A stack of four layers of electrons

Fermions with the Coulomb interaction fill parallel planes, each with density 1/(πr_s²) and a neutralizing background in that plane, with no tunnelling. In Hartree units, we bound the ground-state energy per particle, ε, for d = 1.5, 5 and 8.

Layer | Height z | Charge | r_s | Flavours | Principal masses
1 | 0 | −1 | 5 | 4 | 0.5, 2
2 | d | −1 | 3 | 1 | 1, 2
3 | 3d | −1 | 6 | 1 | 1, 2
4 | 4d | −1 | 6 | 4 | 5, 10

Bounds on ε are rounded outwards (lower ones down, upper ones up). Gaps and the trial's gain come from the printed numbers.

A layer with ν flavours has kinetic energy at least t = 1/(ν m r_s²), and its Fermi sea has the exchange energy −8/(3π√ν r_s), with m the masses' geometric mean and exchange reduced by the ellipse. From above, each layer is independently a sea, a polarized sea or a crystal (a polarized determinant of Gaussians on a triangular lattice). Let x be its share of the particles.

Layer | Share x | t | Exchange | Best state | Kinetic | Potential
1 | 36/186 | 0.01000 | −0.0824 | polarized | 0.0400 | −0.1648
2 | 100/186 | 0.07857 | −0.281 | sea | 0.0786 | −0.2808
3 | 25/186 | 0.01964 | −0.140 | crystal | 0.0299 | −0.1572
4 | 25/186 | 0.000982 | −0.0702 | crystal | 0.0137 | −0.1735
So Σxt = 0.0469 and ε ≤ −0.171.

From below (Onsager, Lieb–Narnhofer), smear each charge of layer i, and its background, over a ball of radius Rᵢ, and let zᵢⱼ be the layers' distances. By Newton's theorem that can only lower repulsion. The smeared energy is positive, once the self-energies 3x/(5R) are added. A sheet's potential is −2πn|z|, so unsmearing the backgrounds costs xᵢ⟨|zᵢⱼ + h − h′| − zᵢⱼ⟩/r_s,j² for each ordered pair of layers, h and h′ being heights in their balls. Within a layer that's 18xR/(35r_s²). For hollow shells 3/5 and 18/35 become 1/2 and 2/3.

d = 1.5 | 1 | 2 | 3 | 4
R | 3 | 2.8 | 3.6 | 4.2
R/r_s | 0.60 | 0.93 | 0.60 | 0.70
self-energy | 0.0387 | 0.1152 | 0.0224 | 0.0192
own background | 0.0119 | 0.0860 | 0.0069 | 0.0081
The overlap 1–2 (3 + 2.8 > 1.5) costs 0.0187, 3–4 (3.6 + 4.2 > 1.5) costs 0.0063, 2–3 (2.8 + 3.6 > 3) costs 0.0033, 2–4 (2.8 + 4.2 > 4.5) costs 0.0006 and 1–3 (3 + 3.6 > 4.5) costs 0.0001. The remaining overlap 1–4 costs less than 0.0001. So ε ≥ 0.0469 − 0.1955 − 0.1129 − 0.0291, which certifies −0.291.

d = 5 | 1 | 2 | 3 | 4
R | 4.7 | 3.2 | 5.6 | 5.5
R/r_s | 0.94 | 1.1 | 0.93 | 0.92
self-energy | 0.0247 | 0.1008 | 0.0144 | 0.0147
own background | 0.0187 | 0.0983 | 0.0108 | 0.0106
The overlap 3–4 (5.6 + 5.5 > 5) costs 0.0017 and 1–2 (4.7 + 3.2 > 5) costs 0.0011. So ε ≥ 0.0469 − 0.1546 − 0.1384 − 0.0028, which certifies −0.249.

d = 8 | 1 | 2 | 3 | 4
R | 5.4 | 3.2 | 6.2 | 6.2
R/r_s | 1.1 | 1.1 | 1.0 | 1.0
self-energy | 0.0215 | 0.1008 | 0.0130 | 0.0130
own background | 0.0215 | 0.0983 | 0.0119 | 0.0119
The overlap 3–4 (6.2 + 6.2 > 8) costs 0.0002. The remaining overlap 1–2 costs less than 0.0001. So ε ≥ 0.0469 − 0.1483 − 0.1436 − 0.0003, which certifies −0.246.

ε ≥ | d = 1.5 | d = 5 | d = 8
equal shells | −0.311 (R = 2.5) | −0.270 (R = 3.1) | −0.270 (R = 3.2)
unequal shells | −0.306 | −0.261 | −0.257
unequal balls | −0.291 | −0.249 | −0.246
best gap/0.218, the trial's gain over Σxt | 55% | 36% | 34%